Temple and Schur bounds for V₄ as a cubane

All 4 sites are V⁴⁺ (s = 1/2). H = Σ J Sᵢ·Sⱼ over 6 bonds (model values, cm⁻¹):
J = 140 on 1–3
J = 120 on 1–4, 2–3, 3–4
J = 90 on 1–2, 2–4
Bound E(S), the lowest energy of total spin S, and find the ground state's spin.

Bounds are rounded outwards (lower ones down, upper ones up), and the squared elements w and the terms of Schur's sum are rounded up. Errors and differences come from the printed numbers.

With S(…) summing spins, H is H₀ = 120 S₁·S₄ + 90 S(1,4)·S₂ + 120 S(1,2,4)·S₃ plus V = 20 S₁·S₃. If S(1,4) and S(1,2,4) have spins a and b, H₀ has Kambe's levels ε = 15 a(a+1) − 15 b(b+1) + 60 S(S+1) − 168.75. Also 20 S₁·S₃ ≥ −20×(1/2)×(1/2 + 1) = −15.

By Weyl, a sector's nth level is at least its nth ε − 15; ρ is this bound for n = 2. Its first Kambe state has ⟨H⟩ = η ≥ E, where each bond of V adds J × projection factors × the dot product of the groups it joins. V's squared elements w to other states follow from 6j symbols, and only nonzero ones are listed. Temple gives E ≥ η − Σw/(ρ − η) if η < ρ. The Schur complement gives E ≥ L if L < ρ and Σ w/(ε − 15 − L) ≤ η − L.

S = 1, 3 multiplets: (a, b) = (1, 3/2) at ε = −75, (0, 1/2) at −60, (1, 1/2) at −30.
  η = −75 + 20×(1/3)×(−5/4) = −250/3, between −83.334 and −83.333, and ρ = −75.
  To (0, 1/2) at −60: w = 20²×1/6 < 66.67
  To (1, 1/2) at −30: w = 20²×1/18 < 22.23
  Temple: E ≥ −83.334 − 88.9/8.333 ≥ −94.01, worse than Weyl's −90.
  Schur: L = −88.71 works, as 66.67/13.71 + 22.23/43.71 ≤ 4.863 + 0.509 = 5.372 ≤ 5.376.

S = 0, 2 multiplets: (a, b) = (0, 1/2) at ε = −180, (1, 1/2) at −150.
  η = −180 + 0 = −180, and ρ = −165.
  To (1, 1/2) at −150: w = 20²×3/16 = 75
  Temple: E ≥ −180 − 75/15 ≥ −185.00.
  Schur: L = −183.96 works, as 75/18.96 ≤ 3.956 ≤ 3.96.

Diagonalization certifies −86.389 ≤ E(1) ≤ −86.388. Errors from that upper end, relative to η − E ≈ −83.333 + 86.388 = 3.055, with Schur and Ritz keeping the lowest Kambe states exactly:
  Weyl: ≥ −90 (118%)
  Temple: ≥ −94.01 (249%)
  1 state: ≥ −88.71 (76%), ≤ −83.333 (100%)
  2 states: ≥ −86.60 (6.9%), ≤ −85.90 (16%)
Second-order perturbation theory, −83.333 − 66.67/15 − 22.23/45 ≈ −88.27, is too low by 62% of η − E.

For other spins Weyl gives E(2) ≥ 150 from (1, 3/2). So S = 0 is lowest, by between −86.389 + 180 = 93.611 and −86.388 + 183.96 = 97.572 cm⁻¹.